Raising a lower bound with batches of operators: 6 electrons in 7 orbitals of oxirene with its C2–H5 bond stretched to 2.05 Å

Oxirene (C₂H₂O, SMILES C1=CO1, with its heavy atoms numbered from the left), with its C2–H5 bond stretched from 1.06 to 2.05 Å. Bond lengths in Å: C1–C2 1.27. We keep 6 electrons in 7 localized RHF/def2-SVP orbitals, and freeze the other 16. Filled in the mean field: 1 = σ(C1–C2), 2 = sp(O), 3 = σ(C2–H5). Empty: 4 = σ*(C2–H5), 5 = σ*(C1–C2), 6 = outer σ(C2–O), 7 = outer σ′(C2–O). Outer orbitals lie beyond the valence shells.

Let a_p and b_p remove an up and a down electron from orbital p, and E_pq = a_p†a_q + b_p†b_q. Then H = Σ h_pq E_pq + ½ Σ (pq|rs) (E_pq E_rs − δ_qr E_ps) is defined by these rounded integrals, with h_pq = h_qp and (pq|rs) = (qp|rs) = (rs|pq). Any others are set to zero. That can drop small repulsion integrals, apart from their mean field, which we add to h. With that and the rounding, this H is only a model of the active space. Energies are in millihartree.
h11 = −2900, h22 = −2767, h33 = −2119, h44 = −1816, h55 = −1610, h66 = −1224, h77 = −957, h12 = 30, h13 = −77, h14 = 67, h15 = 135, h16 = 142, h17 = 26, h23 = 4, h24 = 17, h26 = 96, h27 = 193, h34 = −370, h35 = 36, h36 = 102, h37 = −38, h45 = 55, h46 = 128, h47 = −121, h56 = 1, h57 = 17, h67 = 54
(11|11) = 751, (11|22) = 285, (11|33) = 340, (11|44) = 315, (11|55) = 680, (11|66) = 366, (11|77) = 270, (22|22) = 854, (22|33) = 218, (22|44) = 225, (22|55) = 290, (22|66) = 286, (22|77) = 623, (33|33) = 491, (33|44) = 473, (33|55) = 358, (33|66) = 379, (33|77) = 242, (44|44) = 514, (44|55) = 329, (44|66) = 351, (44|77) = 241, (55|55) = 674, (55|66) = 369, (55|77) = 277, (66|66) = 364, (66|77) = 281, (77|77) = 508
(13|13) = 12, (14|14) = 16, (15|15) = 143, (16|16) = 18, (26|26) = 25, (27|27) = 122, (34|34) = 161, (35|35) = 21, (36|36) = 44, (45|45) = 16, (46|46) = 53, (47|47) = 14, (67|67) = 80
(11|12) = −25, (11|14) = −52, (11|16) = −70, (11|34) = 114, (11|35) = −43, (11|36) = −25, (11|37) = 19, (11|45) = −12, (11|46) = −49, (11|47) = 36, (11|67) = −34, (22|12) = 13, (22|14) = −17, (22|16) = −19, (22|17) = −13, (22|24) = −17, (22|26) = −96, (22|27) = −193, (22|34) = 46, (22|46) = −13, (22|47) = 21, (22|67) = 174, (33|13) = 13, (33|14) = 19, (33|15) = −67, (33|16) = −17, (33|34) = 50, (33|35) = 26, (33|36) = −51, (33|45) = 24, (33|46) = −61, (33|47) = 25, (33|67) = −77, (44|14) = 22, (44|15) = −58, (44|16) = −16, (44|27) = −13, (44|34) = −21, (44|35) = 22, (44|36) = −60, (44|37) = 15, (44|45) = 23, (44|46) = −31, (44|47) = 12, (44|67) = −66, (55|12) = −22, (55|14) = −43, (55|16) = −64, (55|34) = 125, (55|35) = −32, (55|36) = −40, (55|37) = 22, (55|46) = −63, (55|47) = 40, (55|67) = −36, (66|13) = 17, (66|15) = −54, (66|16) = −17, (66|27) = −26, (66|34) = 86, (66|36) = −37, (66|37) = 12, (66|45) = 13, (66|46) = −60, (66|47) = 29, (66|67) = −40, (77|16) = −16, (77|26) = −59, (77|27) = −119, (77|34) = 42, (77|46) = −19, (77|47) = 18, (77|67) = 114
(13|15) = −23, (13|34) = 19, (14|15) = −16, (15|34) = −36, (15|36) = 23, (15|45) = −19, (15|46) = 28, (15|47) = −14, (15|56) = −17, (15|67) = 25, (16|34) = −17, (26|27) = 54, (26|67) = −24, (27|67) = −47, (34|36) = −34, (34|37) = 14, (34|45) = 13, (34|46) = −77, (34|47) = 36, (34|67) = −14, (35|45) = 16, (36|37) = −18, (36|45) = −12, (36|46) = 32, (36|47) = −13, (36|67) = 15, (45|46) = −12, (46|47) = −24, (46|67) = 19

E₀ is the lowest energy of this finite-basis H for 6 electrons with total spin 0. ⟨H⟩ is linear in the moments γ_pq = ⟨E_pq⟩ and Γ(pq|rs) = ⟨E_pq E_rs⟩ − δ_qr γ_ps, the spin-free one- and two-electron reduced density matrices (RDMs). As H is real, we can take the state to be real, with γ_pq = γ_qp and Γ(pq|rs) = Γ(rs|pq) = Γ(qp|sr). Minimizing ⟨H⟩ over all values of the moments that meet a chosen set of necessary conditions is a semidefinite program, and gives a lower bound (the variational 2-RDM method, or bootstrap).

Our operators are the excitations E_pq, the triplet excitations M_pq = √6 b_p†a_q, the singlet pairs S_pq = b_q a_p + b_p a_q, the triplet pairs T_pq = √6 a_q a_p, the hole pairs S† and T†, and c_p = √2 a_p and c†. The square roots only clear fractions. Averaging a state over all directions of its spin leaves γ and Γ unchanged, so we always do so, for trial states too. Then γ and Γ determine the averages of our operators' products.

The N-representability conditions that we impose are:
- Sum rules, two for the number of electrons and one for the total spin: Σ γ_pp = 6, Σ_r Γ(pq|rr) = 5γ_pq and Σ_r Γ(pr|rq) = −γ_pq.
- Box bounds: 0 ≤ γ_pp ≤ 2, 0 ≤ Γ(pp|qq) ≤ 4, and any other γ is within ±1 and Γ within ±2.
- ⟨A†A⟩ ≥ 0 for each single operator A above.
- The square O†O has ⟨O†O⟩ ≥ 0 for every real combination O of the operators in a chosen basis, so that their moment matrix ⟨A†B⟩ is positive semidefinite. It has a block for each type of operator, and the constant 1 counts as type E. Complete blocks give the P (S, T), Q (S†, T†) and G (E, M) conditions.

This H is small enough to diagonalize, so we do that first. To make a trial state, we take the main kets of the exact lowest state, and optimize and round their amplitudes. This trial state, which we don't normalize, gives an upper bound. In its kets, pq creates the singlet pair a_p†b_q† + a_q†b_p†, and pp creates a_p†b_p†.
ψ = 500|11 22 33⟩ − 145|11 22 44⟩ − 28|22 33 55⟩ − 23|11 22 34⟩ − 18|11 33 77⟩ − 15|11 22 36⟩ − 10|13 22 44⟩ + 9|11 22 46⟩ − 9|11 33 67⟩ + 8|22 44 55⟩ + 7|11 22 45⟩ + 6|11 22 37⟩ − 6|11 22 66⟩ + 6|15 22 34⟩ + 6|22 33 45⟩ + 5|11 44 77⟩ − 4|11 22 47⟩ − 4|11 33 66⟩ − 4|15 22 36⟩ − 4|22 33 44⟩ + 3|11 22 35⟩ − 3|11 22 55⟩ + 3|16 22 34⟩ − 3|22 33 66⟩ + 2|11 22 67⟩ + 2|11 44 67⟩ + 2|15 22 46⟩
Its energy is U ≈ −10194.875, and its correlation energy, counted from its first ket, is 67. The orbitals hold 1.99, 2.00, 1.84, 0.16, 0.01, 0.00 and 0.00 electrons. By the gap we mean U minus the lower bound, and by a gain or loss a rise or fall of the lower bound. We also solve with complete blocks beforehand, and use that bound and E₀ to judge our progress and decide when to stop.

We start from 21 operators, and add 50 by a quick search that, after each solve, takes the candidate with the highest estimated gain per operator. That gives this basis:
Block E: all but E12, E23, E24, E25, E26, E32, E37, E41, E42, E52, E53, E56, E57, E61, E62, E63, E64, E65, E67, E71, E72, E75 and E77
Block M: M14, M27, M33, M34, M36, M37, M43, M44, M46, M47, M64, M66, M67, M72, M76, M77
Block S: S16, S33, S34, S44, S55
Block S†: S11†, S22†, S24†, S26†, S27†, S33†, S34†, S44†, S66†, S67†
Block T: T15, T34, T56
Block T†: T14†, T34†
Block c: all but c1 and c2
Block c†: c2†, c3†, c4†
The bound is then −10284.2.

For a large molecule, one solve for each operator is too slow, so here we add batches of up to 9. A candidate is an operator or small group that would give its block a negative eigenvalue at the minimizer, and its square is that of the lowest eigenvector. In each round we shortlist up to 80 candidates, by cheap estimates that use ψ. Choices are made before rounding, and ties or very near ties are broken arbitrarily. Gains, losses and computed bounds follow from the rounded gaps, so a very small gain or loss shows as zero. Moments, matrix entries, weights and other diagnostics are each rounded from unrounded values, so they can disagree in the last digits, or show as zero when small. Numbers are computed in floating point unless they are called proved. Proved bounds are rounded outwards, and the windows between them come from the printed numbers, as do percentages. By the minimizer we mean the optimal moments, taken near their analytic centre if they aren't unique.

If a square averages to −v at the minimizer, forcing it up to zero should raise the bound by about kv²/2, where k is its stiffness. A new operator often gains more than that, since it allows other squares too. One extra solve gives the stiffness of every square: 1/k = gᵀ(∇²Φ)⁻¹g, where g is the gradient of that average with respect to the independent moments, and Φ = −μ Σ log det is the interior-point solver's barrier, summed over the blocks and scalar inequalities, at the central path's point with μ = gap/200.

Candidates can overlap, if they push the minimizer the same way. With C_ij = g_iᵀ(∇²Φ)⁻¹g_j, the overlap of two is C_ij/√(C_ii C_jj), and a batch's joint estimate is the maximum of w·v − wᵀCw/2 over weights w ≥ 0. We fill batches in several ways: by violation per operator, by estimate per operator, by whatever adds most to the joint estimate per operator, and by estimate within each of the two most promising blocks, if that gives a full batch that is new. To offset the factors √6, we divide the violations in blocks M, T and T† by 3 before comparing them. We then solve again for each batch and keep the best. The gains of single candidates and pairs are shown only for comparison, and the pairs are mostly those with the lowest and highest overlaps.

The dual solution is a certificate: it writes ⟨H⟩ as the bound plus nonnegative terms, such as weighted squares. A term's slack is its value in ψ, so the slacks add up to the gap and show where the bound, or ψ, falls short. In a tight certificate, an operator's square can therefore have a large weight only if the operator nearly annihilates ψ. A certificate's split into squares isn't unique, so squares that we quote in different places can come from different splits.

Round 1. The gap is 89.3.
The candidates in any of the batches:
add | lowest eigenvector of the enlarged matrix | eigenvalue −v | eigenvector's square in ψ | k | kv²/2 | gain
E12 | 0.7 E12 − 0.4 E11 + 0.4 E13 + 0.3 E22 + … | −0.22 | 0.021 | 3.4 | 0.1 | 2.3
E26 | 0.8 E26 − 0.4 E55 − 0.3 E74 − 0.2 E44 + … | −0.59 | 0.058 | 0.54 | 0.1 | 15.1
E37 | 0.7 E37 − 0.4 E45 + 0.4 E15 − 0.2 E13 + … | −0.67 | 0.004 | 9.3 | 2.1 | 8.6
E41 | 0.6 E15 − 0.6 E46 + 0.4 E34 − 0.2 E41 + … | −0.041 | 0.040 | 280 | 0.2 | 2.8
E62 | 0.5 E47 + 0.5 E66 + 0.4 E55 − 0.3 E62 + … | −0.25 | 0.25 | 3.8 | 0.1 | 12.4
E63 | 0.8 E36 + 0.3 E15 + 0.3 E63 + 0.2 E66 + … | −0.15 | 0.14 | 250 | 2.8 | 13.7
E64 | 0.7 E27 + 0.6 E64 + 0.2 E15 + 0.2 E14 + … | −0.63 | 0.068 | 4.3 | 0.9 | 10.6
E67 | 0.7 E67 − 0.7 E27 + 0.2 E15 − 0.06 E17 + … | −0.76 | 0.005 | 16 | 4.6 | 22.2
E72 | 0.7 E76 − 0.5 E46 − 0.4 E72 − 0.07 E27 + … | −0.60 | 0.39 | 15 | 2.7 | 15.7
M26 | 0.7 M26 + 0.6 M77 + 0.2 M67 + 0.2 M66 + … | −1.4 | 0.01 | 0.58 | 0.6 | 19.3
M63 | 0.8 M36 − 0.3 M63 − 0.3 M66 + 0.2 M33 + … | −0.40 | 0.32 | 12 | 1.0 | 13.6
S11 | 0.9 S55 + 0.3 S44 + 0.1 S11 + 0.1 S33 + … | −0.086 | 0.045 | 910 | 3.4 | 5.2
S66 | 0.8 S66 + 0.5 S44 + 0.3 S33 + 0.2 S34 + … | −0.44 | 0.11 | 0.93 | 0.1 | 12.9
S12† | 0.7 S12† − 0.7 S11† + 0.1 S22† − 0.09 S26† + … | −0.24 | 0.009 | 11 | 0.3 | 2.0
S17† | 0.7 S17† − 0.6 S33† + 0.2 S27† − 0.2 S44† + … | −0.36 | 0.10 | 0.93 | 0.1 | 0.9
S23† | 0.7 S23† − 0.5 S27† − 0.3 S22† − 0.3 S33† + … | −0.31 | 0.009 | 0.27 | <0.1 | 1.6
S77† | S22† + 0.2 S67† + 0.1 S26† + 0.05 S77† + … | −0.011 | 0.038 | 250 | <0.1 | 0.8
T14 | 0.9 T15 + 0.3 T14 − 0.1 T34 + 0.1 T56 | −0.055 | 0.027 | 860 | 1.3 | 3.1
T27, T67 | 0.7 T27 + 0.7 T67 + … | −1.1 | <0.01 | 10 | 6.1 | 12.7
T27†, T67† | T27† + 0.3 T67† + … | −0.54 | 0.54 | 21 | 3.1 | 7.2
Some pairs of them:
one | other | overlap | gain from both
E26 | E62 | 0.85 | 18.1
M26 | M63 | 0.01 | 30.8
S77† | T27, T67 | −0.43 | 15.7
T27, T67 | T27†, T67† | 0.91 | 12.7
The batches:
filled by | candidates | sum of estimates | joint estimate | gain
most violated | E67; E37; E64; E72; E26; M26; S66; S17†; S23† | 11.2 | 9.1 | 53.6
highest estimates | E67; S11; T27, T67; E63; E72; E37; T27†, T67† | 24.8 | 14 | 47.2
best joint estimate | E67; S11; E63; E37; S12†; E64; M63; T14; S77† | 16.4 | 19 | 60.1
block E only | E67; E63; E72; E37; E64; E41; E62; E26; E12 | 13.6 | 11 | 60.9
We keep E12, E26, E37, E41, E62, E63, E64, E67 and E72. To see why E27 and E72 go together, note that E27|11 33 77⟩ = E72|11 22 33⟩. These kets have amplitudes −18 and 500 in ψ, so they cancel in E27 + 0.036 E72. Its square averages to 0.00065 in ψ, against 0.0032 for E27 alone.

Round 2. The gap is 28.38.
Slack in each block or other part of the certificate, leaving out any that rounds to zero: single operators 2.6, E 18.5, M 1.7, S 0.7, S† 3.9, T 0.2, T† 0.3, c 0.5.
Terms with most slack, taking at most one from each block: the square of E15 + 0.17 E36 − 0.16 E33 + 0.46 + … with weight 535 has 6; the square of S11† + 0.77 S22† + 0.16 S33† + 0.08 S66† + … with weight 60 has 2.2.
The off-diagonal moments that lower the minimizer's energy most, relative to ψ, are Γ(15|15) = −0.24 (−0.11 in ψ; coefficient 143 in ⟨H⟩, counting every term with this moment), Γ(11|35) = 0.10 (0.02 in ψ; coefficient −86 in ⟨H⟩), Γ(26|27) = −0.09 (−0.03 in ψ; coefficient 108 in ⟨H⟩) and Γ(27|27) = −0.12 (−0.07 in ψ; coefficient 122 in ⟨H⟩).
The candidates in any of the batches:
add | eigenvector | −v | in ψ | k | kv²/2 | gain
E23 | 0.7 E23 + 0.5 E26 + 0.4 E21 − 0.3 E27 + … | −0.050 | 0.0029 | 0.22 | <0.01 | 0.34
M11 | 0.6 M46 + 0.5 M36 + 0.3 M47 + 0.3 M11 + … | −0.0050 | 0.010 | 1700 | 0.02 | 0.12
M13 | 0.7 M33 + 0.6 M13 + 0.2 M66 + 0.2 M37 + … | −0.030 | 0.014 | 260 | 0.12 | 0.41
M16 | 0.7 M16 − 0.6 M34 + 0.2 M43 − 0.2 M44 + … | −0.073 | 0.0089 | 150 | 0.40 | 1.02
M17 | 0.6 M17 − 0.5 M77 + 0.3 M34 − 0.2 M46 + … | −0.014 | 0.0025 | 280 | 0.03 | 0.12
M24 | 0.7 M24 + 0.5 M47 + 0.4 M46 − 0.3 M44 + … | −0.13 | 0.008 | 0.77 | 0.01 | 0.00
M41 | 0.7 M36 + 0.5 M34 + 0.3 M47 + 0.06 M41 + … | −0.018 | 0.015 | 1000 | 0.16 | 0.64
M45 | 0.7 M45 + 0.7 M44 − 0.1 M66 − 0.1 M77 + … | −0.21 | 0.009 | 0.54 | 0.01 | 1.29
M62 | M27 − 0.06 M72 − 0.06 M37 − 0.05 M62 + … | −0.012 | 0.0079 | 900 | 0.06 | 1.81
M63 | 0.7 M36 − 0.5 M14 − 0.4 M37 − 0.09 M63 + … | −0.036 | 0.028 | 1100 | 0.71 | 1.40
M73 | 0.7 M36 − 0.3 M77 + 0.3 M33 + 0.06 M73 + … | −0.013 | 0.014 | 1200 | 0.10 | 0.47
M74 | 0.8 M47 − 0.4 M46 + 0.4 M36 − 0.2 M74 + … | −0.016 | 0.022 | 290 | 0.04 | 0.18
S11 | 0.9 S55 + 0.3 S44 + 0.2 S34 + 0.1 S11 + … | −0.050 | 0.018 | 2600 | 3.3 | 4.45
S13 | 0.8 S44 + 0.4 S55 − 0.3 S34 − 0.08 S13 + … | −0.0093 | 0.0086 | 2500 | 0.11 | 0.32
S14 | 0.8 S34 + 0.5 S55 − 0.3 S44 − 0.2 S14 + … | −0.0052 | 0.0051 | 6200 | 0.08 | 0.23
S27 | 0.7 S27 − 0.6 S44 − 0.2 S33 − 0.2 S55 + … | −0.045 | 0.0026 | 0.35 | <0.01 | 0.00
S35 | 0.8 S35 + 0.5 S44 + 0.3 S34 + 0.2 S55 + … | −0.034 | 0.0056 | 5.1 | <0.01 | 0.49
S45 | 0.8 S45 − 0.6 S34 − 0.3 S44 − 0.1 S33 + … | −0.033 | 0.0030 | 5.2 | <0.01 | 0.12
S66 | 0.7 S66 + 0.6 S44 + 0.2 S33 + 0.1 S55 + … | −0.11 | 0.010 | 0.58 | <0.01 | 1.91
S67 | 0.7 S67 − 0.6 S44 + 0.2 S34 − 0.2 S33 + … | −0.068 | 0.0083 | 0.63 | <0.01 | 0.88
S77 | 0.6 S77 − 0.6 S34 + 0.5 S44 + 0.1 S33 + … | −0.031 | 0.0036 | 16 | 0.01 | 0.05
S25† | 0.7 S25† + 0.7 S24† − 0.06 S26† − 0.04 S27† + … | −0.072 | 0.0041 | 0.10 | <0.01 | 0.00
S55† | S11† + 0.1 S55† + 0.1 S33† + 0.05 S66† + … | −0.060 | 0.028 | 100 | 0.18 | 3.26
S77† | S22† − 0.2 S33† + 0.1 S67† + 0.06 S77† + … | −0.014 | 0.013 | 7800 | 0.76 | 2.13
T14 | 0.9 T15 − 0.3 T34 + 0.3 T14 − 0.2 T56 | −0.041 | 0.018 | 1500 | 1.3 | 2.55
T45 | 0.6 T45 + 0.6 T56 + 0.4 T34 − 0.3 T15 | −0.0081 | 0.0025 | 340 | 0.01 | 0.05
T15† | 0.7 T14† + 0.6 T34† − 0.5 T15† | −0.0050 | 0.014 | 2100 | 0.03 | 0.08
Some pairs of them:
one | other | overlap | gain from both
M13 | T15† | 0.33 | 0.41
M24 | S25† | 0.00 | 0.01
M45 | S25† | −0.83 | 1.29
S66 | S55† | 0.96 | 7.26
The batches:
filled by | candidates | sum of estimates | joint estimate | gain
most violated | S66; S25†; M45; S67; S55†; S11; E23; S27; M24 | 3.50 | 3.4 | 12.50
highest estimates | S11; T14; S77†; M63; M16; S55†; M41; M13; M73 | 7.03 | 5.8 | 13.16
best joint estimate | S11; S77†; T14; M63; M16; M62; M74; T45; T15† | 6.61 | 6.0 | 12.46
block S only | S11; S13; S14; S77; S66; S35; S45; S67; S27 | 3.50 | 3.5 | 10.67
block M only | M63; M16; M41; M13; M73; M62; M74; M17; M11 | 1.64 | 1.3 | 5.37
We keep M13, M16, M41, M63, M73, S11, S55†, S77† and T14.

Round 3. The gap is 15.22.
Slack by part: single operators 1.5, E 7.6, M 2.0, S 0.4, S† 3.2, T 0.2, c 0.3.
Terms with most slack: the square of S11† + 0.9 S22† + 0.18 S33† − 0.13 S24† + … with weight 35 has 2.2; the square of E15 + 0.72 E36 − 0.71 E34 + 1.64 + … with weight 159 has 1.9.
The candidates in any of the batches:
add | eigenvector | −v | in ψ | k | kv²/2 | gain
E56, E65 | 0.7 E56 − 0.7 E65 + … | −2.0 | <0.01 | 4.6 | 9.2 | 2.30
M11 | 0.7 M11 + 0.4 M14 + 0.3 M37 − 0.2 M44 + … | −0.011 | 0.0072 | 890 | 0.05 | 0.17
M17 | 0.7 M17 + 0.4 M27 − 0.3 M34 + 0.3 M33 + … | −0.013 | 0.0026 | 250 | 0.02 | 0.09
M24 | 0.7 M24 + 0.5 M47 + 0.4 M46 − 0.3 M44 + … | −0.16 | 0.008 | 0.33 | <0.01 | 0.00
M31 | 0.7 M33 − 0.4 M27 + 0.2 M77 − 0.1 M31 + … | −0.0036 | 0.0068 | 630 | <0.01 | 0.11
M35 | 0.7 M35 − 0.6 M33 + 0.3 M34 + 0.2 M44 + … | −0.11 | 0.006 | 0.37 | <0.01 | 0.27
M56, M65 | 0.7 M56 + 0.7 M65 + … | −5.9 | 0.01 | 0.55 | 10 | 2.03
M61 | M16 − 0.1 M14 + 0.1 M66 − 0.07 M61 + … | −0.031 | 0.031 | 1300 | 0.62 | 0.82
M74 | 0.7 M47 − 0.4 M46 − 0.4 M37 − 0.1 M74 + … | −0.010 | 0.016 | 900 | 0.05 | 0.14
S13 | 0.7 S44 − 0.5 S34 + 0.4 S55 − 0.05 S13 + … | −0.0026 | 0.0031 | 5700 | 0.02 | 0.05
S14 | 0.6 S34 + 0.6 S55 − 0.5 S44 − 0.1 S14 + … | −0.0033 | 0.0023 | 15000 | 0.08 | 0.14
S22 | S55 + 0.1 S34 + 0.08 S11 + 0.021 S22 + … | −0.0018 | 0.0052 | 6600 | 0.01 | 0.05
S26 | 0.7 S26 − 0.5 S44 + 0.5 S55 − 0.1 S33 + … | −0.053 | 0.0025 | 4.9 | 0.01 | 0.01
S27 | 0.7 S27 − 0.7 S44 − 0.2 S33 − 0.1 S55 + … | −0.067 | 0.0016 | 6.5 | 0.01 | 0.01
S35 | 0.7 S35 + 0.6 S44 − 0.2 S55 − 0.2 S34 + … | −0.028 | 0.0054 | 17 | 0.01 | 0.30
S45 | 0.6 S45 − 0.6 S34 + 0.4 S44 + 0.3 S55 + … | −0.031 | 0.0042 | 16 | 0.01 | 0.16
S66 | 0.7 S66 − 0.7 S55 + … | −3.9 | 0.01 | 1.3 | 10 | 3.09
S67 | 0.7 S67 − 0.6 S55 − 0.3 S44 − 0.1 S33 + … | −0.12 | 0.005 | 0.26 | <0.01 | 0.49
S77 | 0.7 S77 + 0.7 S55 − 0.2 S34 + 0.1 S44 + … | −0.068 | 0.0033 | 0.10 | <0.01 | 0.03
T15†, T35† | 0.9 T15† − 0.5 T14† + 0.1 T35† − 0.07 T34† | −0.015 | 0.0028 | 3000 | 0.34 | 0.51
Some pairs of them:
one | other | overlap | gain from both
E56, E65 | M56, M65 | 0.95 | 2.46
M56, M65 | S26 | 0.01 | 2.03
M56, M65 | S66 | 0.98 | 3.21
S22 | S77 | −0.65 | 0.20
The batches:
filled by | candidates | sum of estimates | joint estimate | gain
most violated | S66; E56, E65; M56, M65; S67; S77; S27; S26 | 29.22 | 10 | 4.92
highest estimates | S66; M56, M65; E56, E65; M61; T15†, T35†; S14 | 30.24 | 10 | 4.30
best joint estimate | S66; M11; M61; T15†, T35†; M74; S13; S14; M17 | 11.18 | 10 | 4.01
block S only | S66; S14; S13; S27; S22; S45; S35; S26; S67 | 10.15 | 10 | 5.16
block M only | M56, M65; M61; M11; M74; M17; M24; M31; M35 | 10.74 | 10 | 3.20
We keep S13, S14, S22, S26, S27, S35, S45, S66 and S67. Note that S67|11 33 67⟩ = S22|11 22 33⟩. These kets have amplitudes −9 and 500 in ψ, so they cancel in S67 + 0.018 S22. Its square averages to 0.000079 in ψ, against 0.0013 for S67 alone. The new certificate has S22 in the square of S67 + 0.38 S66 + 0.04 S22 + 0.03 S34 + …, with weight 189, and its cross terms with S22 supply 28 of the coefficient 108 of Γ(26|27) in ⟨H⟩.

Round 4. The gap is 10.06.
Slack by part: single operators 1.0, E 5.6, M 1.3, S 0.9, S† 0.8, T 0.2, c 0.3.
Terms with most slack: the square of E15 − 0.68 E33 − 0.64 E34 + 2.32 + … with weight 144 has 1.1; the square of S25† with weight 127 has 0.5.
Off the diagonal, the energy is lowered most by Γ(11|35) = 0.10 (0.02 in ψ; coefficient −86 in ⟨H⟩), Γ(27|27) = −0.100 (−0.071 in ψ; coefficient 122 in ⟨H⟩) and Γ(15|15) = −0.133 (−0.110 in ψ; coefficient 143 in ⟨H⟩).
The candidates in any of the batches:
add | eigenvector | −v | in ψ | k | kv²/2 | gain
E23 | 0.7 E23 − 0.4 E17 + 0.4 E16 + 0.3 E26 + … | −0.076 | 0.0030 | 0.16 | <0.01 | 0.02
E24 | 0.7 E24 − 0.6 E12 + 0.4 E17 − 0.2 E26 + … | −0.022 | 0.0034 | 0.93 | <0.01 | 0.01
E32 | 0.7 E21 − 0.6 E12 + 0.2 E36 − 0.2 E32 + … | −0.0072 | 0.0095 | 2.3 | <0.01 | 0.01
E42 | 0.9 E21 + 0.3 E46 + 0.2 E22 − 0.012 E42 + … | −0.00024 | 0.0043 | 360 | <0.01 | 0.00
E53 | 0.5 E35 + 0.4 E33 − 0.3 E11 + 0.04 E53 + … | −0.0028 | 0.0046 | 1300 | 0.01 | 0.26
E61 | 0.7 E34 − 0.5 E16 + 0.2 E14 − 0.04 E61 + … | −0.0030 | 0.0035 | 160 | <0.01 | 0.39
E65 | 0.7 E65 − 0.6 E35 + 0.2 E45 + 0.1 E66 + … | −0.031 | 0.0068 | 0.052 | <0.01 | 0.00
E71 | 0.5 E34 + 0.4 E13 − 0.3 E17 − 0.009 E71 + … | −0.00015 | 0.0038 | 5300 | <0.01 | 0.02
E75 | 0.7 E75 + 0.7 E35 + 0.2 E76 − 0.1 E11 + … | −0.022 | 0.0062 | 0.046 | <0.01 | 0.00
M11 | 0.7 M11 + 0.4 M14 − 0.3 M33 + 0.2 M46 + … | −0.011 | 0.0061 | 1200 | 0.07 | 0.21
M17 | 0.7 M17 − 0.3 M34 + 0.3 M33 − 0.3 M44 + … | −0.011 | 0.0023 | 170 | 0.01 | 0.05
M21 | 0.7 M21 + 0.5 M37 − 0.5 M36 − 0.2 M47 + … | −0.10 | 0.006 | 1.5 | 0.01 | 0.01
M31 | 0.5 M76 + 0.5 M46 + 0.4 M44 − 0.06 M31 + … | −0.0016 | 0.0038 | 3000 | <0.01 | 0.09
M53 | 0.5 M36 + 0.5 M16 − 0.3 M14 − 0.03 M53 + … | −0.0042 | 0.0036 | 20 | <0.01 | 0.01
M61 | 0.7 M16 − 0.4 M67 − 0.3 M34 − 0.02 M61 + … | −0.0019 | 0.0047 | 4800 | 0.01 | 0.03
M62 | M27 + 0.2 M66 − 0.09 M37 − 0.03 M62 + … | −0.0060 | 0.0030 | 110 | <0.01 | 0.69
M71 | 0.6 M77 + 0.4 M66 − 0.3 M47 + 0.007 M71 + … | −0.00026 | 0.0040 | 13000 | <0.01 | 0.02
M74 | 0.7 M47 − 0.5 M37 − 0.3 M76 − 0.2 M74 + … | −0.011 | 0.015 | 860 | 0.05 | 0.11
S56 | 0.7 S56 − 0.6 S35 + 0.2 S66 − 0.2 S16 + … | −0.034 | 0.0039 | 0.040 | <0.01 | 0.05
S57 | 0.8 S57 + 0.5 S35 − 0.3 S44 + 0.2 S55 + … | −0.030 | 0.0027 | 0.035 | <0.01 | 0.05
S77 | 0.7 S77 − 0.6 S55 − 0.3 S34 + 0.2 S44 + … | −0.079 | 0.0024 | 0.19 | <0.01 | 2.39
S13† | 0.7 S13† − 0.5 S22† − 0.4 S27† + 0.4 S26† + … | −0.077 | 0.0022 | 0.38 | <0.01 | 0.02
S14† | 0.7 S14† − 0.7 S22† + 0.2 S27† − 0.1 S11† + … | −0.041 | 0.0042 | 0.68 | <0.01 | 0.07
S23† | 0.7 S23† + 0.5 S26† − 0.5 S27† − 0.1 S22† + … | −0.037 | 0.0021 | 0.048 | <0.01 | 0.00
S45† | S11† − 0.2 S34† + 0.1 S33† − 0.05 S45† + … | −0.0051 | 0.0033 | 2100 | 0.03 | 0.35
T13 | T15 − 0.2 T56 − 0.2 T34 − 0.025 T13 + … | −0.0032 | 0.0030 | 300 | <0.01 | 0.18
T45 | 0.6 T34 + 0.6 T56 + 0.4 T45 − 0.06 T14 + … | −0.0040 | 0.0014 | 400 | <0.01 | 0.00
Some pairs of them:
one | other | overlap | gain from both
E23 | S23† | 0.91 | 0.03
E61 | M53 | −0.87 | 0.42
E61 | T13 | 0.98 | 0.57
S57 | S14† | 0.00 | 0.12
The batches:
filled by | candidates | sum of estimates | joint estimate | gain
most violated | S77; S13†; E23; S14†; S23†; M21; S56; E65; S57 | 0.01 | 0.01 | 2.71
highest estimates | M11; M74; S45†; M17; M61; M21; E53; M31; T45 | 0.19 | 0.19 | 1.56
best joint estimate | M11; M74; S45†; M21; M61; E53; T13; E71; E61 | 0.18 | 0.31 | 1.48
block M only | M11; M74; M17; M61; M21; M31; M62; M71; M53 | 0.15 | 0.15 | 1.35
block E only | E53; E61; E23; E24; E71; E32; E65; E75; E42 | 0.01 | 0.13 | 0.84
We keep E23, E65, M21, S56, S57, S77, S13†, S14† and S23†. Since E65 takes an electron from the nearly empty σ*(C1–C2), it nearly annihilates ψ, and its square averages to only 0.0076 there. The new certificate has E65 in the square of E66 − 0.96 E15 + 0.69 E65 − 0.39 E46 + …, with weight 10, and its cross terms with E65 supply −14 of the coefficient −34 of Γ(15|56) in ⟨H⟩.

Round 5. The gap is 7.35.
Slack by part: single operators 0.6, E 4.5, M 0.5, S 0.9, S† 0.5, T 0.2, c 0.2.
Terms with most slack: the square of E15 − 0.8 E13 − 0.59 E34 + 0.97 + … with weight 127 has 1.1; the square of S11† − 0.09 S14† + 0.07 S22† + 0.07 S55† + … with weight 126 has 0.38; the square of S25† with weight 86 has 0.34.
The candidates in any of the batches:
add | eigenvector | −v | in ψ | k | kv²/2 | gain
E24 | 0.7 E24 − 0.4 E11 + 0.3 E66 + 0.2 E22 + … | −0.047 | 0.0066 | 0.38 | <0.01 | 0.04
E25 | 0.7 E25 − 0.6 E23 + 0.3 E27 − 0.2 E45 + … | −0.064 | 0.0019 | 0.054 | <0.01 | 0.24
E56 | 0.7 E56 + 0.5 E36 − 0.3 E34 − 0.3 E46 + … | −0.052 | 0.0032 | 16 | 0.02 | 0.49
E61 | 0.6 E34 + 0.6 E35 − 0.4 E16 − 0.05 E61 + … | −0.0044 | 0.0057 | 6600 | 0.06 | 0.41
M11 | 0.7 M11 + 0.6 M46 − 0.3 M33 + 0.2 M34 + … | −0.0041 | 0.0039 | 2900 | 0.02 | 0.09
M12 | 0.7 M14 + 0.7 M12 + 0.04 M34 − 0.04 M36 + … | −0.095 | 0.015 | 1.1 | <0.01 | 0.01
M17 | 0.6 M17 − 0.5 M34 − 0.3 M44 − 0.3 M46 + … | −0.0057 | 0.0017 | 210 | <0.01 | 0.02
M22 | 0.7 M22 − 0.3 M34 + 0.2 M47 + 0.2 M77 + … | −0.010 | 0.0017 | 2500 | 0.13 | 1.22
M23 | 0.7 M23 − 0.5 M33 + 0.2 M46 − 0.2 M44 + … | −0.025 | 0.0080 | 17 | 0.01 | 0.01
M35 | 0.7 M35 − 0.5 M66 + 0.4 M46 − 0.2 M33 + … | −0.10 | 0.004 | 0.47 | <0.01 | 0.17
M55 | 0.7 M55 − 0.4 M66 + 0.3 M33 − 0.2 M77 + … | −0.0062 | 0.0041 | 1500 | 0.03 | 0.22
M56 | 0.7 M56 − 0.5 M36 + 0.4 M34 + 0.2 M46 + … | −0.046 | 0.0066 | 31 | 0.03 | 0.04
M61 | 0.5 M34 − 0.4 M16 − 0.4 M36 + 0.013 M61 + … | −0.00075 | 0.0029 | 13000 | <0.01 | 0.02
M62 | M27 + 0.1 M14 − 0.1 M37 − 0.021 M62 + … | −0.0026 | 0.0016 | 69 | <0.01 | 0.10
M74 | 0.4 M77 + 0.4 M46 − 0.4 M34 − 0.05 M74 + … | −0.00069 | 0.0018 | 14000 | <0.01 | 0.02
S25 | 0.7 S25 + 0.5 S27 − 0.3 S35 + 0.3 S26 + … | −0.032 | 0.0048 | 0.036 | <0.01 | 0.04
S36 | 0.7 S36 + 0.5 S56 − 0.4 S45 + 0.3 S57 + … | −0.050 | 0.0011 | 1.7 | <0.01 | 0.07
S46 | 0.7 S46 + 0.5 S26 − 0.4 S56 + 0.2 S35 + … | −0.032 | 0.0013 | 0.062 | <0.01 | 0.08
S12† | 0.7 S12† − 0.7 S14† + 0.05 S34† + 0.03 S23† + … | −0.054 | 0.0033 | 1.8 | <0.01 | 0.03
S25† | 0.7 S25† − 0.6 S23† + 0.2 S24† + 0.2 S27† + … | −0.057 | 0.0026 | 0.036 | <0.01 | 0.05
S45† | 0.9 S11† + 0.2 S13† − 0.2 S34† − 0.06 S45† + … | −0.0054 | 0.0030 | 7000 | 0.10 | 0.37
T13 | 0.9 T15 − 0.3 T34 − 0.3 T56 − 0.03 T13 + … | −0.0040 | 0.0037 | 9200 | 0.07 | 0.20
T16 | 0.7 T15 + 0.6 T16 − 0.1 T34 + 0.1 T14 + … | −0.013 | 0.0033 | 1300 | 0.11 | 0.16
T26 | 0.7 T26 − 0.7 T56 − 0.2 T34 + … | −0.012 | 0.0046 | 2.1 | <0.01 | 0.00
T35 | 0.7 T34 + 0.7 T35 + 0.1 T56 − 0.1 T15 + … | −0.022 | 0.0048 | 410 | 0.10 | 0.17
T36 | 0.8 T36 − 0.6 T56 − 0.2 T34 − 0.03 T15 + … | −0.032 | 0.0016 | 23 | 0.01 | 0.08
T45 | 0.8 T34 + 0.5 T45 + 0.3 T56 − 0.2 T15 + … | −0.0062 | 0.0017 | 410 | 0.01 | 0.04
T46 | 0.7 T46 + 0.6 T56 + 0.2 T34 + 0.05 T15 + … | −0.016 | 0.0006 | 130 | 0.02 | 0.03
T57 | 0.7 T34 + 0.6 T57 + 0.2 T56 − 0.08 T14 + … | −0.016 | 0.0010 | 260 | 0.03 | 0.05
T67 | 0.7 T67 − 0.6 T34 − 0.3 T56 + 0.06 T14 + … | −0.022 | 0.0007 | 13 | <0.01 | 0.16
Some pairs of them:
one | other | overlap | gain from both
E25 | M22 | 0.00 | 1.46
E25 | M35 | −0.58 | 0.45
E25 | S25† | 0.82 | 0.24
M56 | T36 | 0.66 | 0.12
The batches:
filled by | candidates | sum of estimates | joint estimate | gain
most violated | E25; S25†; S12†; E56; S36; E24; M35; S46; S25 | 0.02 | 0.03 | 1.00
highest estimates | M22; T16; S45†; T35; T13; E61; T57; M56; M55 | 0.66 | 0.61 | 2.79
best joint estimate | M22; T16; S45†; T35; E61; T36; T45; M62; M23 | 0.53 | 0.64 | 2.60
block T only | T16; T35; T13; T57; T46; T36; T45; T67; T26 | 0.35 | 0.32 | 1.03
block M only | M22; M56; M55; M11; M23; M12; M61; M17; M74 | 0.22 | 0.18 | 1.59
We keep E61, M22, M55, M56, S45†, T13, T16, T35 and T57.

Round 6. The gap is 4.56.
Slack by part: single operators 0.06, E 2.70, M 0.62, S 0.60, S† 0.21, T 0.26, c 0.11.
Terms with most slack: the square of E15 − 0.76 E34 − 0.5 E55 + 1.49 + … with weight 170 has 0.6; the square of M66 + 0.97 M77 + 0.93 M44 + 0.88 M22 + … with weight 78 has 0.26; the square of S55 − 0.83 S67 − 0.69 S77 + 0.28 S44 + … with weight 75 has 0.20.
Off the diagonal, the energy is lowered most by Γ(22|27) = 0.006 (0.000 in ψ; coefficient −386 in ⟨H⟩), Γ(15|15) = −0.122 (−0.110 in ψ; coefficient 143 in ⟨H⟩) and Γ(34|34) = −0.539 (−0.530 in ψ; coefficient 161 in ⟨H⟩).
The candidates in any of the batches:
add | eigenvector | −v | in ψ | k | kv²/2 | gain
E25 | 0.7 E25 − 0.6 E35 + 0.3 E27 − 0.2 E23 + … | −0.061 | 0.0019 | 0.13 | <0.01 | 0.15
E53 | 0.5 E17 − 0.3 E35 − 0.3 E14 − 0.04 E53 + … | −0.0028 | 0.0032 | 1800 | 0.01 | 0.22
E56 | 0.7 E56 + 0.5 E26 + 0.3 E36 − 0.2 E46 + … | −0.015 | 0.0025 | 4.3 | <0.01 | 0.32
E57 | 0.7 E57 − 0.6 E17 − 0.2 E37 − 0.2 E47 + … | −0.016 | 0.0028 | 0.022 | <0.01 | 0.00
E71 | 0.7 E35 + 0.5 E34 + 0.3 E36 − 0.03 E71 + … | −0.0015 | 0.0043 | 9200 | 0.01 | 0.04
M15 | 0.6 M15 − 0.5 M33 + 0.4 M77 + 0.3 M22 + … | −0.044 | 0.0095 | 0.22 | <0.01 | 0.17
M17 | 0.7 M17 + 0.5 M33 − 0.3 M44 − 0.2 M36 + … | −0.017 | 0.0023 | 130 | 0.02 | 0.05
M23 | 0.7 M23 + 0.5 M55 − 0.4 M33 − 0.1 M44 + … | −0.12 | 0.008 | 4.8 | 0.03 | 0.02
M24 | 0.7 M24 − 0.6 M34 + 0.3 M55 + 0.2 M43 + … | −0.050 | 0.0043 | 0.10 | <0.01 | 0.01
M31 | 0.6 M33 + 0.4 M21 + 0.3 M44 − 0.1 M31 + … | −0.0061 | 0.0083 | 200 | <0.01 | 0.26
M32 | 0.7 M55 − 0.3 M22 + 0.3 M36 + 0.2 M32 + … | −0.027 | 0.029 | 0.81 | <0.01 | 0.02
M35 | 0.7 M35 + 0.5 M22 − 0.4 M33 − 0.2 M66 + … | −0.050 | 0.0027 | 0.021 | <0.01 | 0.20
M53 | 0.5 M34 + 0.5 M56 − 0.4 M36 + 0.04 M53 + … | −0.0073 | 0.0030 | 13 | <0.01 | 0.09
M61 | 0.7 M16 + 0.3 M56 − 0.3 M76 − 0.013 M61 + … | −0.00070 | 0.0019 | 10000 | <0.01 | 0.01
M65 | 0.7 M27 − 0.6 M65 − 0.3 M67 − 0.2 M56 + … | −0.023 | 0.0089 | 1.9 | <0.01 | 0.17
M74 | 0.4 M77 − 0.4 M76 + 0.4 M46 − 0.06 M74 + … | −0.0011 | 0.0018 | 8700 | 0.01 | 0.02
S25 | 0.7 S25 − 0.6 S35 + 0.3 S27 + 0.2 S67 + … | −0.054 | 0.0062 | 0.073 | <0.01 | 0.01
S25† | 0.7 S25† − 0.5 S23† + 0.4 S27† + 0.2 S22† + … | −0.025 | 0.0030 | 0.016 | <0.01 | 0.00
T36 | 0.8 T36 − 0.5 T56 − 0.2 T34 − 0.1 T15 + … | −0.0073 | 0.0017 | 1300 | 0.03 | 0.13
T45 | 0.8 T34 + 0.6 T45 − 0.1 T15 + 0.1 T35 + … | −0.0095 | 0.0011 | 480 | 0.02 | 0.10
T46 | 0.8 T46 + 0.4 T56 + 0.4 T57 + 0.1 T34 + … | −0.0065 | 0.00091 | 610 | 0.01 | 0.02
T67 | 0.7 T34 − 0.7 T67 + 0.1 T56 + 0.07 T57 + … | −0.020 | 0.0010 | 58 | 0.01 | 0.13
T24† | 0.7 T24† − 0.7 T34† + 0.1 T14† | −0.037 | 0.011 | 34 | 0.02 | 0.01
Some pairs of them:
one | other | overlap | gain from both
E25 | E57 | −0.55 | 0.37
E25 | M35 | 0.79 | 0.34
E25 | M61 | 0.00 | 0.16
M23 | T24† | 0.92 | 0.02
The batches:
filled by | candidates | sum of estimates | joint estimate | gain
most violated | E25; S25; M23; S25†; M35; M24; E57; M15; E56 | 0.03 | 0.04 | 0.69
highest estimates | M23; T36; T24†; T45; M17; T46; T67; E71; E53 | 0.16 | 0.16 | 0.82
best joint estimate | M23; T36; T45; M17; T46; T67; M74; E71; E53 | 0.15 | 0.17 | 0.86
block M only | M23; M17; M74; M31; M61; M65; M53; M32; M15 | 0.06 | 0.07 | 0.91
We keep M15, M17, M23, M31, M32, M53, M61, M65 and M74.

Round 7. The gap is 3.65.
The candidates in any of the batches:
add | eigenvector | −v | in ψ | k | kv²/2 | gain
E57 | 0.8 E57 − 0.5 E33 + 0.4 E22 + 0.1 E44 + … | −0.71 | 0.11 | 0.048 | 0.01 | 0.03
E71 | 0.7 E34 + 0.6 E36 + 0.2 E35 − 0.021 E71 + … | −0.00083 | 0.0028 | 24000 | 0.01 | 0.04
E75 | 0.8 E75 − 0.5 E33 + 0.4 E22 + 0.1 E44 + … | −0.71 | 0.12 | 0.048 | 0.01 | 0.02
M25 | 0.7 M25 − 0.7 M27 + 0.08 M44 − 0.06 M22 + … | −0.72 | 0.001 | 0.0047 | <0.01 | 0.00
M35 | 0.7 M35 + 0.7 M37 − 0.04 M56 − 0.04 M27 + … | −1.4 | <0.01 | 0.028 | 0.03 | 0.19
M45 | 0.7 M47 − 0.7 M45 + … | −0.69 | 0.014 | 0.0047 | <0.01 | 0.13
M51 | 0.8 M15 + 0.4 M37 − 0.3 M17 − 0.05 M51 + … | −0.010 | 0.0036 | 92 | <0.01 | 0.09
M54 | 0.7 M54 − 0.7 M74 − 0.1 M44 + 0.09 M55 + … | −0.24 | 0.43 | 0.0050 | <0.01 | 0.17
M57 | 0.7 M57 + 0.6 M33 − 0.3 M22 − 0.3 M44 + … | −0.87 | 0.007 | 0.073 | 0.03 | 0.05
M62 | 0.8 M27 + 0.3 M56 + 0.2 M65 − 0.018 M62 + … | −0.0013 | 0.0030 | 350 | <0.01 | 0.01
M71 | 0.5 M36 + 0.4 M44 + 0.4 M17 + 0.006 M71 + … | −0.00022 | 0.0036 | 5500 | <0.01 | 0.00
M75 | 0.7 M75 + 0.6 M33 − 0.3 M22 − 0.3 M44 + … | −0.87 | 0.013 | 0.074 | 0.03 | 0.03
S25 | 0.7 S25 + 0.7 S27 + 0.06 S55 + 0.04 S45 + … | −0.36 | 0.004 | 0.018 | <0.01 | 0.00
S36 | 0.7 S36 + 0.7 S55 + 0.04 S11 + 0.04 S33 + … | −0.051 | 0.0011 | 10 | 0.01 | 0.07
S37 | 0.7 S37 − 0.7 S35 + 0.03 S45 + … | −0.71 | 0.005 | 0.11 | 0.03 | 0.03
S47 | 0.7 S45 + 0.7 S47 + … | −0.35 | <0.001 | 0.019 | <0.01 | 0.01
S25† | 0.7 S25† + 0.7 S27† + 0.07 S22† + … | −0.36 | 0.003 | 0.018 | <0.01 | 0.00
T12 | 0.8 T34 − 0.3 T16 + 0.3 T56 + 0.003 T12 + … | −0.000062 | 0.00062 | 1600 | <0.01 | 0.00
T17 | 0.7 T15 + 0.6 T17 − 0.2 T35 − 0.1 T34 + … | −0.0079 | 0.0037 | 890 | 0.03 | 0.04
T23 | 0.7 T15 − 0.6 T34 + 0.3 T16 + 0.003 T23 + … | −0.000063 | 0.00078 | 2500 | <0.01 | 0.00
T26 | 0.6 T26 − 0.6 T56 − 0.4 T15 − 0.2 T34 + … | −0.0081 | 0.0036 | 1.3 | <0.01 | 0.00
T36 | 0.8 T36 − 0.4 T56 + 0.3 T15 − 0.2 T34 + … | −0.0055 | 0.0017 | 2500 | 0.04 | 0.11
T37 | 0.7 T37 − 0.7 T35 + … | −0.70 | 0.014 | 0.11 | 0.03 | 0.02
T45 | 0.7 T34 + 0.6 T45 + 0.2 T35 − 0.1 T15 + … | −0.011 | 0.0012 | 600 | 0.04 | 0.14
T46 | 0.8 T46 + 0.4 T56 + 0.4 T57 + 0.2 T34 + … | −0.0072 | 0.00058 | 1200 | 0.03 | 0.05
T67 | 0.7 T34 − 0.7 T67 + 0.1 T35 + 0.1 T56 + … | −0.019 | 0.0003 | 810 | 0.15 | 0.14
Some pairs of them:
one | other | overlap | gain from both
M25 | S47 | −0.91 | 0.04
M45 | S47 | 1.00 | 0.16
M62 | T45 | 0.01 | 0.15
S37 | T37 | 1.00 | 0.03
The batches:
filled by | candidates | sum of estimates | joint estimate | gain
most violated | S37; E57; E75; M35; S25; S25†; S47; M57; M75 | 0.14 | 0.03 | 0.31
highest estimates | T67; T36; T45; T46; M35; T17; S37; M57; M75 | 0.41 | 0.29 | 0.57
best joint estimate | T67; T45; T36; T46; T17; M35; S36; E71; M51 | 0.34 | 0.31 | 0.70
block T only | T67; T36; T45; T46; T17; T37; T26; T23; T12 | 0.32 | 0.29 | 0.59
block M only | M35; M57; M75; M51; M25; M45; M62; M54; M71 | 0.09 | 0.04 | 0.70
We keep M25, M35, M45, M51, M54, M57, M62, M71 and M75.

Round 8. The gap is 2.945.
Slack by part: single operators 0.03, E 1.45, M 0.93, S 0.39, S† 0.08, T 0.07.
Terms with most slack: the square of E15 − 0.37 E34 − 0.37 E55 + 1.04 + … with weight 360 has 0.35; the square of M56 − 0.9 M77 − 0.88 M66 − 0.73 M22 + … with weight 29 has 0.30.
The candidates in any of the batches:
add | eigenvector | −v | in ψ | k | kv²/2 | gain
E24 | 0.7 E24 − 0.6 E65 − 0.4 E67 − 0.1 E64 + … | −0.063 | 0.0042 | 0.36 | 0.001 | 0.017
E25 | 0.7 E25 − 0.6 E34 − 0.2 E43 − 0.2 E14 + … | −0.014 | 0.0020 | 6.6 | 0.001 | 0.013
E32 | 0.7 E36 − 0.5 E15 + 0.2 E12 + 0.2 E32 + … | −0.0079 | 0.0075 | 340 | 0.011 | 0.052
E42 | 0.6 E46 + 0.5 E76 + 0.4 E15 − 0.03 E42 + … | −0.0013 | 0.0026 | 47 | <0.001 | 0.012
E53 | 0.6 E14 + 0.4 E35 − 0.3 E16 + 0.04 E53 + … | −0.0026 | 0.0033 | 13000 | 0.044 | 0.155
E56 | 0.6 E56 + 0.3 E13 − 0.3 E37 − 0.3 E14 + … | −0.0026 | 0.0026 | 5300 | 0.018 | 0.094
E57 | 0.6 E57 + 0.3 E23 − 0.3 E46 + 0.3 E21 + … | −0.0023 | 0.0028 | 1900 | 0.005 | 0.017
E71 | 0.8 E34 + 0.3 E36 + 0.3 E35 − 0.022 E71 + … | −0.0010 | 0.0028 | 38000 | 0.019 | 0.053
E75 | 0.6 E36 + 0.3 E75 − 0.3 E76 − 0.3 E37 + … | −0.00081 | 0.0021 | 8600 | 0.003 | 0.009
M24 | 0.7 M24 + 0.5 M65 + 0.4 M67 − 0.07 M57 + … | −0.056 | 0.0089 | 0.35 | 0.001 | 0.007
M26 | 0.7 M26 + 0.5 M45 + 0.3 M47 + 0.2 M44 + … | −0.13 | 0.007 | 0.11 | 0.001 | 0.030
S15 | 0.6 S15 − 0.5 S34 − 0.3 S45 − 0.3 S44 + … | −0.0028 | 0.00095 | 1600 | 0.006 | 0.052
S17 | 0.6 S17 − 0.6 S44 + 0.3 S34 − 0.2 S35 + … | −0.0010 | 0.0017 | 11000 | 0.006 | 0.010
S36 | 0.7 S36 + 0.5 S55 + 0.3 S44 + 0.2 S27 + … | −0.0011 | 0.0013 | 11000 | 0.007 | 0.019
S46 | 0.7 S46 − 0.7 S27 − 0.1 S26 + … | −0.033 | 0.0002 | 0.40 | <0.001 | 0.031
S12† | 0.7 S12† − 0.5 S34† + 0.4 S33† + 0.1 S44† + … | −0.0058 | 0.0011 | 0.045 | <0.001 | 0.007
S15† | 0.6 S15† − 0.5 S24† − 0.3 S14† + 0.3 S11† + … | −0.0024 | 0.0028 | 1.8 | <0.001 | 0.019
T17 | 0.7 T34 − 0.5 T15 − 0.4 T17 + 0.2 T35 + … | −0.00072 | 0.0022 | 10000 | 0.003 | 0.007
T24 | 0.8 T34 + 0.4 T15 + 0.3 T35 + 0.024 T24 + … | −0.00028 | 0.00056 | 22000 | 0.001 | 0.001
T25 | 0.6 T15 − 0.5 T16 − 0.5 T34 − 0.1 T25 + … | −0.00016 | 0.0016 | 23000 | <0.001 | 0.001
T25, T46 | 0.8 T46 − 0.7 T25 + 0.04 T56 + … | −0.045 | 0.010 | 0.34 | <0.001 | 0.005
T27 | 0.7 T27 + 0.5 T15 + 0.3 T34 + 0.3 T56 + … | −0.0022 | 0.0010 | 320 | 0.001 | 0.000
T36 | 0.9 T36 − 0.3 T56 − 0.2 T15 − 0.2 T16 + … | −0.0021 | 0.0024 | 7600 | 0.017 | 0.046
T45 | 0.7 T34 + 0.6 T15 − 0.4 T45 + 0.2 T35 + … | −0.00078 | 0.00045 | 22000 | 0.007 | 0.038
T46 | 0.8 T16 + 0.6 T46 + 0.3 T35 + 0.1 T56 + … | −0.00043 | 0.0023 | 19000 | 0.002 | 0.003
T47 | 0.6 T16 + 0.4 T47 − 0.4 T34 + 0.4 T56 + … | −0.00071 | 0.0016 | 5400 | 0.001 | 0.002
T67 | 0.7 T34 − 0.7 T67 − 0.07 T14 + 0.05 T35 + … | −0.018 | 0.0004 | 810 | 0.13 | 0.115
Some pairs of them:
one | other | overlap | gain from both
E24 | M26 | 1.00 | 0.041
M24 | M26 | 0.97 | 0.043
M24 | T17 | 0.02 | 0.015
S15 | S15† | −0.88 | 0.075
The batches:
filled by | candidates | sum of estimates | joint estimate | gain
most violated | E24; M26; S46; M24; E25; E32; T25, T46; S12† | 0.015 | 0.012 | 0.146
highest estimates | T67; E53; E56; E71; T36; E32; S36; T45; S15 | 0.259 | 0.22 | 0.598
best joint estimate | T67; E53; E32; T36; E71; S17; S15; S15†; T17 | 0.236 | 0.24 | 0.535
block T only | T67; T36; T45; T17; T46; T47; T24; T27; T25 | 0.162 | 0.15 | 0.258
block E only | E53; E56; E71; E32; E57; E75; E24; E25; E42 | 0.102 | 0.076 | 0.441
We keep E32, E53, E56, E71, S15, S36, T36, T45 and T67.

With 72 operators added, the bound is −10197.222 and the gap is 2.347. We stop here, because little is left to gain in this way.

To judge what completing one block would gain, we can add up kv²/2 over the negative eigenvectors that it would have at the last minimizer:
block | lowest eigenvalue | Σ kv²/2 | gain
E | −0.10 | 0.006 | 0.065
M | −0.19 | 0.003 | 0.035
S | −0.10 | 0.004 | 0.124
S† | −0.013 | <0.001 | 0.120
T | −0.10 | 0.026 | 0.176
T† | −0.0085 | 0.005 | 0.004
Completing every block, which gives all of P, Q and G, would leave a gap of 1.913. Adding the T1 and T2 conditions as well, ⟨O†O + OO†⟩ ≥ 0 for every cubic O, would leave 0.548.

Call an orbital full if it holds over 1.5 electrons in ψ, empty if under 0.5, and otherwise half-full. This is what the bound loses when a whole class of operators is taken out of the basis, leaving aside the constant and any linear operators:
block | takes electrons from | puts them into | operators | loss
E | full | full | 9 | 17.23
E | empty | full | 10 | 33.9
E | full | empty | 10 | 26.67
E | empty | empty | 13 | 14.69
M | full | full | 7 | 1.26
M | empty | full | 10 | 3.74
M | full | empty | 10 | 0.88
M | empty | empty | 16 | 3.72
S | full, full | – | 4 | 3.77
S | empty, full | – | 8 | 1.23
S | empty, empty | – | 8 | 4.89
S† | – | full, full | 5 | 32.7
S† | – | empty, full | 5 | 71.3
S† | – | empty, empty | 6 | 0.66
T | full, full | – | 1 | 0.011
T | empty, full | – | 6 | 0.467
T | empty, empty | – | 4 | 0.231
T† | – | empty, full | 2 | 0.000

The sum-of-squares certificate for the conditions that we chose, rounded to rational numbers and verified in exact arithmetic, proves E₀ ≥ −10197.223. These are some of its main squares:
weight | operator | slack
610 | E15 + 0.11 E36 − 0.11 E66 + 0.12 + … | 0.26
424 | E55 + 0.99 E11 + 0.64 E66 − 3.05 + … | 0.08
359 | E27 + 0.35 E26 + 0.14 E33 − 0.18 + … | 0.13
157 | E44 + 0.97 E33 + 0.64 E66 − 1.5 + … | 0.12
127 | E34 − 0.77 E46 − 0.42 E36 + 0.4 E47 + … | 0.14
40 | S44 − 0.48 S67 + 0.42 S66 − 0.38 S34 + … | 0.05
Since E15 takes an electron from the nearly empty σ*(C1–C2), it nearly annihilates ψ, and its square averages to only 0.0081 there.

With the trial state, we have proved −10197.223 ≤ E₀ ≤ −10194.875, a window of 2.348, or 3.5% of ψ's correlation energy. Our earlier diagonalization gave E₀ ≈ −10195.416, so the lower bound is off by 1.807 and the upper by 0.541.